One electron in C₃Li₃²⁶⁺, with neighbouring nuclei 0.5 bohr apart

Nuclei of charges 6, 3, 6, 3, 6 and 3 are fixed in order round a regular hexagon of side 0.5 bohr. In atomic units and in the continuum, an electron has h = −∇²/2 − Σ Zₖ/rₖ. Bound its lowest level E.

Final and intermediate bounds are rounded outwards (lower ones down, upper ones up), with their coefficients rounded in the safe direction and distances between nuclei down. Gaps come from the printed bounds.

1. The united atom. With kinetic shares 2/9, 1/9, 2/9, 1/9, 2/9, 1/9, h is an average of atoms of charge 27, so E ≥ −27²/2 = −364.5.

2. One function on each nucleus. With K = (κ² − ∇²)/2, each 1/rₖ is K/κ on e^(−κrₖ) and at most K/(2κ) on its K-orthogonal complement (Coulomb Sturmians). In K's inner product their normalized overlap is S = (1 + κd)e^(−κd) at distance d. So h's nth level is at least −κ²/2 if Σ Zₖ + λₙ ≤ 2κ, where λₙ is the nth largest eigenvalue of SₖₗZₗ.
At κ = 16.6, S is at most 0.0024 (d = 0.5), 0.0001 (d = 0.5√3) and 0.0001 (d = 1), and λ₁ is at most the largest row sum with the weights 1, 0.01, 1, 0.01, 1, 0.01:
nuclei 1, 3 and 5: 6 + 0.06·0.0024 + 12·0.0001 + 0.03·0.0001 ≤ 6.002
nuclei 2, 4 and 6: 3 + (12·0.0024 + 0.06·0.0001 + 6·0.0001)/0.01 ≤ 5.941
As 27 + 6.002 ≤ 2·16.6, E ≥ −16.6²/2 = −137.78.

3. A ball around each nucleus. For any vector field F, −∇² ≥ div F − F². Take F outward, of size Z(1 − x²) with x = r/a, in disjoint balls of radius a, and zero outside. In a ball that leaves the potential −W, with W ≤ Z²(1 − x²)²/2 + 2Zx/a + Σ Zₖ/(dₖ − ax), summed over the other nuclei at distances dₖ. That sum is convex, so it lies below its chord. The resulting quartic is convex for x ≥ 0.6, and below that x² − x⁴/2 ≥ 0.82x². Outside the balls the attraction is harmonic, so it peaks on a surface, where it's below W. Hence E ≥ −max W.
Nuclei 1, 3 and 5, a = 0.275: the chord runs from 6/0.5 + 12/0.866 + 3 ≤ 28.86 to 6/0.225 + 12/0.591 + 3/0.725 ≤ 51.11, so
W ≤ 46.86 + 65.89x − 36x² + 18x⁴ ≤ max(46.86 + 0.6·65.89 − 0.36·29.52, 94.75) = 94.75.
Nuclei 2, 4 and 6, a = 0.225: the chord runs from 12/0.5 + 6/0.866 + 6 ≤ 36.93 to 12/0.275 + 6/0.641 + 6/0.775 ≤ 60.74, so
W ≤ 41.43 + 50.48x − 9x² + 9x⁴/2 ≤ max(41.43 + 0.6·50.48 − 0.36·7.38, 87.41) = 87.41.
So E ≥ −94.75.

4. A trial state. Put e^(−s) at nucleus 1, with s = 6r. Its kinetic energy is (1/2)·6², and its potential is 6·v(s), with v = 1/s − (1/s + 1)e^(−2s).
Charge 6 at the centre: v = 1.
Charge 6 at distance 0.5: s = 3 and v ≥ 0.33002.
Charge 12 at distance 0.5√3: s ≤ 5.1962 and v ≥ 0.19241.
Charge 3 at distance 1: s = 6 and v ≥ 0.16665.
So E ≤ (1/2)·6² − 6·(6 + 6·0.33002 + 12·0.19241 + 3·0.16665) ≤ −46.73.

Result: −94.75 ≤ E ≤ −46.73. Relative to the trial state's total binding, 46.73, the gaps are 680% (united atom), 195% (Sturmians) and 103% (balls). A Gaussian basis gives −50.15 (uncertified), 44.6 above the lower bound and 3.42 below the upper. The nuclei repel by 108/0.5 + 135/(0.5√3) + 54 ≥ 425.88, so the total is at least 331.13, above the −18 of separated nuclei.

Second case. Nuclei of charges 6, 3, 6, 3, 6 and 3 are fixed in order round a regular hexagon of side 2 bohr.

1. The united atom. As in the last case.

2. A ball around each nucleus.
Nuclei 1, 3 and 5, a = 1.1: the chord runs from 6/2 + 12/3.464 + 3/4 ≤ 7.215 to 6/0.9 + 12/2.364 + 3/2.9 ≤ 12.78, so
W ≤ 25.215 + 16.48x − 36x² + 18x⁴ ≤ max(25.215 + 16.48²/(4·29.52), 23.695) ≤ 27.52.
Nuclei 2, 4 and 6, a = 0.9: the chord runs from 12/2 + 6/3.464 + 6/4 ≤ 9.233 to 12/1.1 + 6/2.564 + 6/3.1 ≤ 15.19, so
W ≤ 13.733 + 12.63x − 9x² + 9x⁴/2 ≤ max(13.733 + 0.6·12.63 − 0.36·7.38, 21.863) ≤ 21.87.
So E ≥ −27.52.

3. A trial state. Put e^(−s) at nucleus 1, with s = 6r. Its kinetic energy is (1/2)·6², and its potential is 6·v(s), with v = 1/s − (1/s + 1)e^(−2s).
Charge 6 at the centre: v = 1.
Charge 6 at distance 2: s = 12 and v ≥ 0.083333.
Charge 12 at distance 2√3: s ≤ 20.785 and v ≥ 0.048111.
Charge 3 at distance 4: s = 24 and v ≥ 0.041666.
So E ≤ (1/2)·6² − 6·(6 + 6·0.083333 + 12·0.048111 + 3·0.041666) ≤ −25.21.

Result: −27.52 ≤ E ≤ −25.21. Relative to the trial state's total binding, 25.21, the gaps are 1346% (united atom) and 9.2% (balls). The nuclei repel by 108/2 + 135/(2√3) + 54/4 ≥ 106.47, so the total is at least 78.95, above the −18 of separated nuclei.

Third case. Nuclei of charges 6, 3, 6, 3, 6 and 3 are fixed in order round a regular hexagon of side 3 bohr.

1. The united atom. As in the last case.

2. A ball around each nucleus.
Nuclei 1, 3 and 5, a = 1.65: the chord runs from 6/3 + 12/5.196 + 3/6 ≤ 4.810 to 6/1.35 + 12/3.546 + 3/4.35 ≤ 8.519, so
W ≤ 22.81 + 10.99x − 36x² + 18x⁴ ≤ max(22.81 + 10.99²/(4·29.52), 15.8) ≤ 23.84.
Nuclei 2, 4 and 6, a = 1.35: the chord runs from 12/3 + 6/5.196 + 6/6 ≤ 6.155 to 12/1.65 + 6/3.846 + 6/4.65 ≤ 10.13, so
W ≤ 10.655 + 8.420x − 9x² + 9x⁴/2 ≤ max(10.655 + 8.420²/(4·7.38), 14.575) ≤ 14.58.
So E ≥ −23.84.

3. A trial state. Put e^(−s) at nucleus 1, with s = 6r. Its kinetic energy is (1/2)·6², and its potential is 6·v(s), with v = 1/s − (1/s + 1)e^(−2s).
Charge 6 at the centre: v = 1.
Charge 6 at distance 3: s = 18 and v ≥ 0.055555.
Charge 12 at distance 3√3: s ≤ 31.177 and v ≥ 0.032074.
Charge 3 at distance 6: s = 36 and v ≥ 0.027777.
So E ≤ (1/2)·6² − 6·(6 + 6·0.055555 + 12·0.032074 + 3·0.027777) ≤ −22.80.

Result: −23.84 ≤ E ≤ −22.80. Relative to the trial state's total binding, 22.80, the gaps are 1499% (united atom) and 4.6% (balls). The nuclei repel by 108/3 + 135/(3√3) + 54/6 ≥ 70.98, so the total is at least 47.14, above the −18 of separated nuclei.